Second-order bounds on the occupation of 10a₁ in chlorosilane

Chlorosilane, H₃SiCl, has Si–Cl in that order along the threefold axis z, and one H in the yz plane. It has Si–H = 1.49 Å, Si–Cl = 2.08 Å and ∠HSiCl = 109°. Ĥ is the Coulomb Hamiltonian of 14 electrons (20 more are frozen) in 9 orbitals: 7a₁² 8a₁² 3e⁴ 9a₁² 4e⁴ of Hartree–Fock (RHF) in cc-pVDZ, and the lowest 2 of the 4 virtual combinations closest to the STO-3G space. Its rounded integrals define a finite-basis problem, not the continuum one. Energies are in Eh, with totals counted from E(RHF) = −750.222 Eh. The Fock levels are 7a₁ −1.095 (90% on Cl), 8a₁ −0.733 (50% on Si), 3e −0.527 (41% on H), 9a₁ −0.526 (67% on Cl), 4e −0.450 (71% on Cl), 10a₁ 0.288 (67% on Si) and 11a₁ 0.426 (54% on Si). Percentages are uncertified weights of orbitals on sets of like atoms and, below, of vectors in excitations i → a of the RHF determinant (only the largest are listed).

ψ is the lowest of 302 ¹A′ states (in Cs), and A is the occupation of 10a₁, the number of electrons in that orbital. Operators are projected on these states. Enclose ⟨A⟩ in ψ with a width quadratic in the error of the trial states φ: the normalized Møller–Plesset wavefunctions through a given order. A sharp floor under the second level may be used. Bounds are rounded outwards. Widths are taken from the printed bounds; other table entries, intermediate steps and diagnostics use unrounded values.

As exceptions, shares of the width and ratios quoted in the text come from the printed numbers. The bound s on the sine of φ's angle to ψ is rounded up.

The one-electron matrix of A has the rounded eigenvalues 0 (×8), 1. Filling the unrounded ones from either end with 7 pairs gives A₋ = 0 ≤ A ≤ A₊ = 2. The second ¹A′ level (90% 4e → 10a₁), rounded down, is β = 0.400. A verified Cholesky factorization of Ĥ − β plus a rank-one term proves that only ψ lies below it (this step needs the whole matrix, and is not timed below). Let E and a be the means in φ, r = (Ĥ − E)φ, σ = ‖r‖ and f = (A − a)φ. By Temple and Eckart, the sine of φ's angle to ψ is at most s = σ/√(σ² + (β − E)²).

For x ⊥ φ, subtracting [Ĥ, |x⟩⟨φ| − |φ⟩⟨x|] from A leaves ⟨A⟩ unchanged since ψ is an eigenstate (the hypervirial theorem). In φ, the mean becomes a′ = a − 2⟨r, x⟩ and the spread ρ = ‖f − Kx‖, where K is Ĥ − E projected off φ. Splitting ψ along and across φ then puts ⟨A⟩ between a′ ∓ 2sρ + s²(A∓ − a′ ∓ 2σ‖x‖), and solving Kx ≈ f removes the term linear in s.

Order 2 has E = −0.0152 and σ = 0.01245, so s = 0.01245/√(0.01245² + 0.4152²) ≈ 0.0300. It has a = 0.01067, ‖f‖ = 0.1427 and ⟨r, f⟩ = −0.00124. On f, K has mean 1.3413 and root mean square 1.3947, so the best multiple is x = (1.3413/1.3947²) f = 0.690 f, with ρ = 0.1427×√(1 − (1.3413/1.3947)²) ≈ 0.0391. With x minimizing ρ among m vectors f, Kf, …:
m | ms | ρ | ‖x‖ | a′ | 2sρ | lower | upper
0 | – | 0.143 | 0 | 0.01067 | 0.00855 | 0.002 | 0.022
1 | 0.4 | 0.0391 | 0.0984 | 0.01238 | 0.00234 | 0.0100 | 0.0166
2 | 2 | 0.0135 | 0.113 | 0.01278 | 0.000811 | 0.0119 | 0.0154
4 | 3 | 0.00393 | 0.119 | 0.01290 | 0.000236 | 0.0126 | 0.0150
8 | 4 | 0.000222 | 0.120 | 0.01293 | 1.33×10⁻⁵ | 0.0129 | 0.0148
16 | 6 | 2.23×10⁻⁷ | 0.120 | 0.01293 | 1.34×10⁻⁸ | 0.0129 | 0.0148

At m = 8 the bounds are 0.01293 − 1.33×10⁻⁵ − 0.000899×(0.013 + 0.0030) and 0.01293 + 1.33×10⁻⁵ + 0.000899×(1.987 + 0.0030). The two terms in ρ are then 1.4% of the width, against 86% at m = 0. The last x is 62% 9a₁² → 10a₁², 8.1% 8a₁ 9a₁ → 10a₁² and 7.4% 7a₁ 9a₁ → 10a₁², and its largest contributions to a′ − a are 0.0012 (9a₁² → 10a₁²), 0.00029 (7a₁ 9a₁ → 10a₁²) and 0.00025 (8a₁ 9a₁ → 10a₁²).

Diagonalization gives 0.013119, from which these errors are counted. Each row uses the first m within 15% of its best width, and the last column divides its width by 0.0131, the distance from RHF's 0 to the uncertified true 0.0131 (A₋ or A₊ marks a bound no better than that):
φ | dimension | σ | s | error of a | of the last a′ | width at m = 0 | m used | lower | upper | relative width
RHF | 1 | 0.150 | 0.352 | −0.013 | −0.013 | 0.25 | 0 | A₋ | 0.25 | 19
order 1 | 76 | 0.0379 | 0.0912 | −0.0063 | −0.0014 | 0.045 | 4 | 0.010 | 0.029 | 1.5
order 2 | 302 | 0.0125 | 0.0300 | −0.0024 | −0.00019 | 0.020 | 8 | 0.0129 | 0.0148 | 0.15
order 3 | 302 | 0.00444 | 0.0107 | −0.00091 | −2.6×10⁻⁵ | 0.0068 | 8 | 0.01308 | 0.01333 | 0.019
order 4 | 302 | 0.00162 | 0.00391 | −0.00033 | −3.6×10⁻⁶ | 0.0026 | 8 | 0.013113 | 0.013148 | 0.0027

For RHF the commutator gains less than 15%. From order 1 to order 4, s falls 23-fold, the plain width 17-fold and the corrected one 540-fold. The largest changes of occupation from RHF are 8a₁ −0.004, 3e −0.004, 9a₁ −0.010, 10a₁ +0.013 and 11a₁ +0.009 (uncertified).

Changing Si–Cl from 2.08 Å, with new orbitals, order 4 gives:
Si–Cl | RHF | range | s | m | ρ | a′ | lower | upper
1.80 Å | 0 | [0, 2] | 0.0019 | 8 | 4.7×10⁻⁵ | 0.0084652 | 0.0084650 | 0.0084719
2.40 Å | 0 | [0, 2] | 0.0097 | 8 | 0.00053 | 0.02535 | 0.02533 | 0.02555
2.80 Å | 0 | [0, 2] | 0.026 | 8 | 0.0014 | 0.0477 | 0.0475 | 0.0491
3.30 Å | 0 | [0, 2] | 0.068 | 8 | 0.0032 | 0.087 | 0.085 | 0.096

So ⟨A⟩ rises at each step from 1.80 Å to 3.30 Å.